Blume–Emery–Griffiths model on the quartz net, with J₁, K₁, h and D

The infinite quartz net has sites (1,0,0), (0,1,1), (1,1,2), repeated with periods (2,0,0), (0,2,0) and (0,0,3), with metric R² = 2x² + 2xy + 2y² + z². Each site has a spin S = 0 or ±1, and H = Σ J SᵢSⱼ + Σ K Sᵢ²Sⱼ² + Σ D Sᵢ² − Σ h Sᵢ, counting each pair once, with couplings labelled by symmetry class.

class | R² | example | pairs per site
1 | 3 | (1,0,0) to (0,1,1) | 2

Bound the ground-state energy per site, E₀, for (J₁, K₁, h, D) = (3, 2, 7, 2), (4, 4, 1, 4) and (2, −1, 2, 1).

With spatial averages M = ⟨S⟩, Q = ⟨S²⟩, C = ⟨SᵢSⱼ⟩ and X = ⟨Sᵢ²Sⱼ²⟩, the energy per site is E = 2J₁C₁ + 2K₁X₁ − hM + DQ. An inequality that holds in every state of a small cluster can be averaged over all the cluster's symmetry images. That makes it a linear constraint on these moments in any configuration, periodic or not. Below, a, b, c, … are the values on a cluster's sites, in order, and brackets give the classes of their pairs. Each step adds a constraint that the last optimum violates, and minimizes E again. The steps were picked from a wider search, with the final certificate known.

For (3, 2, 7, 2), E = −7M + 2Q + 6C₁ + 4X₁. Term by term, E ≥ −13 at the moments (M, Q, C₁, X₁) = (1, 0, −1, 0).
On the site a (1,0,0), the integer N = a has ⟨N⟩ = M and ⟨N²⟩ = Q, so N(N−1) ≥ 0 gives L₁ = −M + Q ≥ 0. It was −1 at the last optimum; now linear programming gives E ≥ −11 at (1, 1, −1, 0).
On (1,0,0), (0,1,1) [in class 1], (a+b)(a+b−1) ≥ 0 gives L₂ = −M + Q + C₁ ≥ 0. It was −1; now E ≥ −5 at (1, 1, 0, 0).
On the sites of L₂, (a+b−1)(a+b−2) ≥ 0 gives L₃ = 1 − 3M + Q + C₁ ≥ 0. It was −1; now E ≥ −9/2 at (1/2, 1, −1/2, 0).
On the sites of L₂, −a² − b² + a²b² ≥ −1 in all 3² states, so L₄ = 1 − 2Q + X₁ ≥ 0. It was −1; now E ≥ −5/2 at (1/2, 1/2, 0, 0).
The certificate is E + 5/2 = L₁ + 6L₂ + (5/2)L₄ + (3/2)X₁, in which no term is negative. From above, a search of periodic cells suggests S = +1 where z ≡ 0 mod 2; otherwise S = 0 (6-site cell). Per cell SᵢSⱼ sums to 0 over 12 pairs, which matches the optimum, so E₀ = −5/2.
Relative to the ordering energy (a uniformly random configuration’s energy minus this one’s), 28/9 + 5/2 = 101/18, the gap went 187%, 151%, 45%, 36%, 0, and dropping one constraint reopens it to 65% (L₂) or 36% (L₄). Dropping just L₁ costs nothing. For general couplings the multipliers are h − 2J₁ on L₁, 2J₁ on L₂, (h − D)/2 on L₄ and (4K₁ − h + D)/2 on X₁. Varying h alone, the proof holds for 6 ≤ h ≤ 10.

For (4, 4, 1, 4), E = −M + 4Q + 8C₁ + 8X₁. With L₁ to L₄, E ≥ −7 at (−1, 0, −1, 0).
On the sites of L₂, (a+b)(a+b+1) ≥ 0 gives L₅ = M + Q + C₁ ≥ 0. It was −2; now E ≥ −2 at (0, 1/2, −1/2, 0).
On the sites of L₂, ab + a²b² ≥ 0 in all 3² states, so L₆ = C₁ + X₁ ≥ 0. It was −1/2; now E ≥ 0 at (0, 0, 0, 0).
The certificate is E = (5/2)L₂ + (3/2)L₅ + 4L₆ + 4X₁. Take S = 0 everywhere. Per cell SᵢSⱼ sums to 0 over 6 pairs, which matches the optimum, so E₀ = 0.
Relative to the ordering energy, 56/9, the gap went 113%, 32%, 0, and dropping one constraint reopens it to 32% (L₆). Dropping just L₂ or L₅ costs nothing. For general couplings the multipliers are (h + D)/2 on L₂, (D − h)/2 on L₅, 2J₁ − D on L₆ and 2K₁ + D − 2J₁ on X₁. Varying h alone, the proof holds for −4 ≤ h ≤ 4. Above 4 the structure is beaten by S = +1 where z ≡ 0 mod 2; otherwise S = 0 (6-site cell), with moments (1/2, 1/2, 0, 0).

For (2, −1, 2, 1), E = −2M + Q + 4C₁ − 2X₁. With L₁ to L₆, E ≥ −5 at (0, 1, −1, 1).
The certificate is E + 5 = 2L₂ + (1 − Q) + 2(1 + C₁) + 2(1 − X₁). Take S = −1 where z ≡ 0 mod 2; otherwise S = +1 (6-site cell). Per cell SᵢSⱼ sums to −12 over 12 pairs, which matches the optimum, so E₀ = −5.
Relative to the ordering energy, −2/9 + 5 = 43/9, dropping one constraint reopens the gap to 16% (L₂). As M = −L₂ − (1 − Q) + (1 + C₁), any configuration within ε of E₀ has −ε ≤ M ≤ (1/2)ε.

The searches whose results were kept took 0.3 s.